Is there a gap in a qutrit chain with the moves 10 ↔ 20 and 11 ↔ 12?

Each site of an infinite chain has the states |0⟩, |1⟩, |2⟩, and H = Σhᵢ, where hᵢ acts on 2 consecutive sites as 3P₁ + P₂ + (1/2)P₃, with orthogonal projectors on
P₁: 2|10⟩ − |20⟩
P₂: |11⟩ − 2|12⟩
P₃: the span of |01⟩, |21⟩, |22⟩
Bound Δ, the infimum of the positive spectrum over all finite defects and domain walls between zero-energy states.

All bounds are rounded outwards (lower ones down, upper ones up). The percentage width comes from the printed bounds.

The moves conserve the count N(1) + N(2). Up to period 3, the repeating pattern on which no term acts is 0.

Upper bounds. H maps a finite defect in such patterns only to other shapes and positions of it, and any positive level among these is at least Δ. A search of hundreds of defects for low levels gave these examples:
- …000 11 000… and …000 12 000… form a closed class, which stays in place. On it 10H = [[31,−16], [−16,19]]. Here the lowest level is (25 − 2√73)/10 ≤ 0.7912.
- …000 21 000… and …000 22 000… form a closed class, which stays in place. On it 10H = [[29,−12], [−12,11]]. Here the lowest level is 1/2.
- …000 1 000… and …000 2 000… form a closed class, which stays in place. On it 10H = [[29,−12], [−12,6]]. Here the lowest level is (35 − √1105)/20 ≤ 0.0879230.

On 3 sites, h₁+h₂ splits the strings on which it acts into connected classes:
001 (and 2 more with this spectrum): 1/2
010 020: [[29,−12], [−12,6]]/10, characteristic polynomial 10x² − 35x + 3, eigenvalues (35 − √1105)/20, (35 + √1105)/20
011 012 (and 1 more with this spectrum): [[7,−4], [−4,13]]/10, eigenvalues 1/2, 3/2
100 200 (and 1 more with this spectrum): [[12,−6], [−6,3]]/5, eigenvalues 0, 3
101 201 (and 1 more with this spectrum): [[29,−12], [−12,11]]/10, eigenvalues 1/2, 7/2
110 120: [[13,−8], [−8,7]]/5, characteristic polynomial 25x² − 100x + 27, eigenvalues (10 − √73)/5, (10 + √73)/5
111 112 121 122: [[4,−4,−4,0], [−4,10,0,−4], [−4,0,13,0], [0,−4,0,13]]/10, characteristic polynomial (10x² − 15x + 1)(10x² − 25x + 14), eigenvalues (15 − √185)/20, (25 − √65)/20, (15 + √185)/20, (25 + √65)/20
221 (and 1 more with this spectrum): 1

A short certificate, checked exactly, is M = 0.31{h₁,h₂} + 0.69{h₂,h₃} + {h₁,h₃} + ΣᵢΣ_P aᵢ(P) g(P) Pᵢ ≥ 0, where h = Σg(P) P:
projector | g | a₁, a₂, a₃ | g − Σa
P₁ | 3 | 0.01, 0.9, 2.02 | 0.07
P₂ | 1 | 0.4, 0.6, −0.07 | 0.07
P₃ | 1/2 | 0.13, 0.29, 0.01 | 0.07
The anticommutators have total weight 1 at each distance up to 2, as in H², and farther terms commute and have products ≥ 0. So the translates of M add up to at most H² − 0.07H, and Δ ≥ 0.07.

Lower bounds. Let εₘ be the least nonzero level of m consecutive terms with open ends. Terms more than 1 apart commute, so their products are ≥ 0, and ‖h‖ ≤ 3. Squaring the block and adding its translates, as Knabe did, then gives Δ ≥ (mεₘ − 3)/(m − 1), which no length below makes positive. More flexibly, a semidefinite program makes Σᵢⱼhᵢhⱼ/(m − |i − j|) − γΣhᵢ/m + Y⊗1 − 1⊗Y ≥ 0 on the block, where Y acts on the excited states of m − 1 terms, within each class of strings that they connect. Over all translates Y cancels and only distant products are missing, so H² ≥ γH and Δ ≥ γ.
m | largest matrix | εₘ ≥ | in the class of | unknowns in Y | γ | seconds
2 | 4 | 0.0699 | 111 | 5 | 0.0843 | 0.04
3 | 8 | 0.0879 | 0010 | 35 | 0.0879229 | 0.1
4 | 16 | 0.0879 | 00010 | – | not run | 0.03
5 | 32 | 0.0879 | 000010 | – | not run | 0.08
6 | 64 | 0.0879 | 0000010 | – | not run | 0.2
7 | 128 | 0.0879 | 00000010 | – | not run | 0.7

What mattered at m = 3. Each version of that inequality is limited by a worst block state (uncertified), whose products at distance 0, 1, … add up to about the best γ, in units of its energy. With Y = 0 it has 40, 50, 10% of its energy on successive terms (averaged over degenerate states), whereas Y forces equal shares.
version | % of its energy in the leading parts of h | products by distance | γ
Y = 0 | P₃: 80, P₁: 20 | 0.993, −1.308, ≈0 | none
no products beyond distance 1 | P₃: 88, P₁: 12 | 0.8099, −0.7220 | 0.0879229
full | P₃: 88, P₁: 12 | 0.8099, −0.7220, ≈0 | 0.0879229

So 0.0879229 ≤ Δ ≤ 0.0879230, a width of under 0.001% of the upper bound.